6 repelling beads joined by 7 springs into a ladder with 3 rungs

Classical beads a to f move in three dimensions. Each of the springs ab, af, bc, be, cd, de, ef has the energy r²/2, and each of the 15 pairs of beads adds 1/r², r being their distance. Springs can cross. Enclose the lowest energy E₀.

Bounds are rounded outwards (lower ones down, upper ones up), the best c down, and energies in other dimensions up. Gaps come from the printed bounds.

For any w > 0, 1/r² ≥ m(w) − wr²/2 with m = √(2w), and equality at w = 2/r⁴. Giving each pair a weight w leaves Σ m(w) plus a quadratic form in the positions, with the matrix Ω = L − L(w), where L is the springs' graph Laplacian and L(w) that of the weights. So Ω ⪰ 0 proves E₀ ≥ Σ m(w).

Equal weights. The degrees are 2, 3, 2, 2, 3, 2, and det(λ − L) = λ(λ − 1)(λ − 2)(λ − 3)²(λ − 5). Its lowest nonzero root, 1, must cover the eigenvalue 6w of L(w), so w = 0.1666 (rounded down) and E₀ ≥ 8.65.

Paths. There are 7, 6, 2 pairs at graph distances D = 1, 2, 3. Try w = c/D⁴. By Cauchy–Schwarz a pair's r² is at most D times the sum of r² along a shortest path, so it loads each spring there by c/D³, shared equally among such paths. The loads, divided by c, are
ab bc de ef: 1 + 2/8 + 1/27 = 1.287
be: 1 + 2/8 + (2/3)/27 = 1.2747
af cd: 1 + 1/8 + (2/3)/27 = 1.1497
Loads up to 1 keep Ω ⪰ 0, so c ≈ 0.7770. The unrounded c gives m ≈ 1.2466, 0.3116, 0.1385 and E₀ ≥ 10.87. Testing Ω directly allows c = 0.8249, for 11.20.

Free weights. E is convex in the Gram matrix of the beads, so its minimum in 5 dimensions is easy to find, and its unrounded distances give the best w, here rounded down.
pairs | D | r | w | m
ab bc de ef | 1 | 1.308 | 0.682 | 1.1679
af cd | 1 | 1.263 | 0.785 | 1.2530
be | 1 | 1.315 | 0.668 | 1.1559
ac df | 2 | 2.616 | 0.0426 | 0.2919
ae bd bf ce | 2 | 1.837 | 0.175 | 0.5916
ad cf | 3 | 2.905 | 0.028 | 0.2366
Ω has the diagonal 0.287, 0.618, 0.287, 0.287, 0.618, 0.287, and exact elimination finds only the positive pivots 0.287, 0.266, 0.005, 0.109, 0.007. So E₀ ≥ 11.756. Weights of 14 digits (<0.01 s) give 11.767376, and with the best of 150 descents in 3D,
11.767376 ≤ E₀ ≤ 11.767377.

Relative to the upper bound, the gap is 26% with equal weights, 7.6% with paths, 4.8% with the best c and under 0.0001% with free weights. The relaxed optimum spans 2 dimensions (numerically), with Σx² = 6.84, 2.46 along its principal axes. In a ground state the form ½ Σ Ω_ij x_i·x_j of the 14-digit weights can't exceed their gap, 1×10⁻⁶. Past its lowest 3, the eigenvalues of that Ω exceed 0.42, so the squared distances from a plane sum to at most 5×10⁻⁶. In 1D the best found is 15.674.